A waveguide of width 5 with two bulges

x | 0 | 2 | 5 | 7 | 9 | 13 | 14 | 18
ceiling | 5 | 6 | 3 | 3 | 6 | 8 | 10 | 5
floor | 0 | 0 | 0 | 0 | 0 | 0 | 0 | 0

Two hard walls run straight between these heights, and level beyond them. Bound the eigenvalues λₙ of −∇² below the continuum.

Bounds are rounded outwards (lower ones down, upper ones up), and all levels with the potential V are rounded down. Gaps and percentages come from the printed numbers.

The continuum's edge is π²/25 = 0.3947842. A cross-section of width w costs at least V = π²/w², so the lowest level of −f″ + Vf is a lower bound. Trial states f(x) times the local transverse ground state instead see W = V + (π²(a² + ab + b²)/3 + (a − b)²/4)/w², where a and b are the floor's and ceiling's slopes. So every level of −f″ + Wf is an upper bound (Born–Huang).

x | w | a, b | Ww²
0 to 2 | 5 to 6 | 0, 1/2 | 13π²/12 + 1/16 = 10.75
2 to 5 | 6 to 3 | 0, −1 | 4π²/3 + 1/4 = 13.41
5 to 7 | 3 | 0, 0 | π² = 9.870
7 to 9 | 3 to 6 | 0, 3/2 | 7π²/4 + 9/16 = 17.83
9 to 13 | 6 to 8 | 0, 1/2 | 13π²/12 + 1/16 = 10.75
13 to 14 | 8 to 10 | 0, 2 | 7π²/3 + 1 = 24.03
14 to 18 | 10 to 5 | 0, −5/4 | 73π²/48 + 25/64 = 15.40

At the energy edge − κ², the solution that decays on the left starts with f′/f = κ. By Sturm, a level lies lower exactly if f has a node or ends with f′/f < −κ. In unit steps, integrate with each step's least V at κ = 0.44, and with its largest W at κ = 0.22. The integration carries unrounded values.

to x | w there | least V | f′/f | largest W | f′/f
1 | 11/2 | 0.326 | 0.394 | 0.430 | 0.248
2 | 6 | 0.274 | 0.336 | 0.356 | 0.206
3 | 5 | 0.274 | 0.307 | 0.536 | 0.323
4 | 4 | 0.395 | 0.379 | 0.838 | 0.584
5 | 3 | 0.617 | 0.559 | 1.490 | 0.998
6 | 3 | 1.097 | 0.876 | 1.097 | 0.888
7 | 3 | 1.097 | 0.935 | 1.097 | 0.870
8 | 9/2 | 0.487 | 0.645 | 1.982 | 1.242
9 | 6 | 0.274 | 0.440 | 0.881 | 0.824
10 | 13/2 | 0.234 | 0.329 | 0.299 | 0.422
11 | 7 | 0.201 | 0.248 | 0.255 | 0.228
12 | 15/2 | 0.175 | 0.177 | 0.219 | 0.077
13 | 8 | 0.154 | 0.110 | 0.191 | −0.080
14 | 10 | 0.099 | 0.003 | 0.375 | −0.056
15 | 35/4 | 0.099 | −0.102 | 0.201 | −0.221
16 | 15/2 | 0.129 | −0.197 | 0.274 | −0.383
17 | 25/4 | 0.175 | −0.279 | 0.394 | −0.538
18 | 5 | 0.253 | −0.314 | 0.616 | −0.574

The first ends above −0.44 with no node, so no level is below 0.2011. The second ends below −0.22, so λ₁ ≤ 0.3464. These and finer steps give these levels, where with V only the first is a bound:

step | levels with V | with W
1 | 0.2055, 0.3843, 0.394262 | 0.3417
1/4 | 0.2198 | 0.3108
1/32 | 0.2246 | 0.3029

Cutting off a lead 1.5 widths down with a Robin wall of coefficient κ leaves a tail that costs at least its threshold minus κ². So λₙ is at least the smaller of that and the cut region's n-th level, which finite elements bound by Lehmann–Goerisch. The same functions, with tails that decay at the rate κ, give upper bounds. Binding is the edge minus the upper bound.

n | κ | lower | upper | binding/edge | gap/binding
1 | 0.3712 | 0.256922 | 0.256923 | 34.9% | 0.00073%

Neumann cuts at x = 0 and 18 leave level 2 at or above 0.4511, so exactly one level lies below the edge. Of the binding energy of λ₁, in steps of 1/32, V gives 123%, and W gives 67%.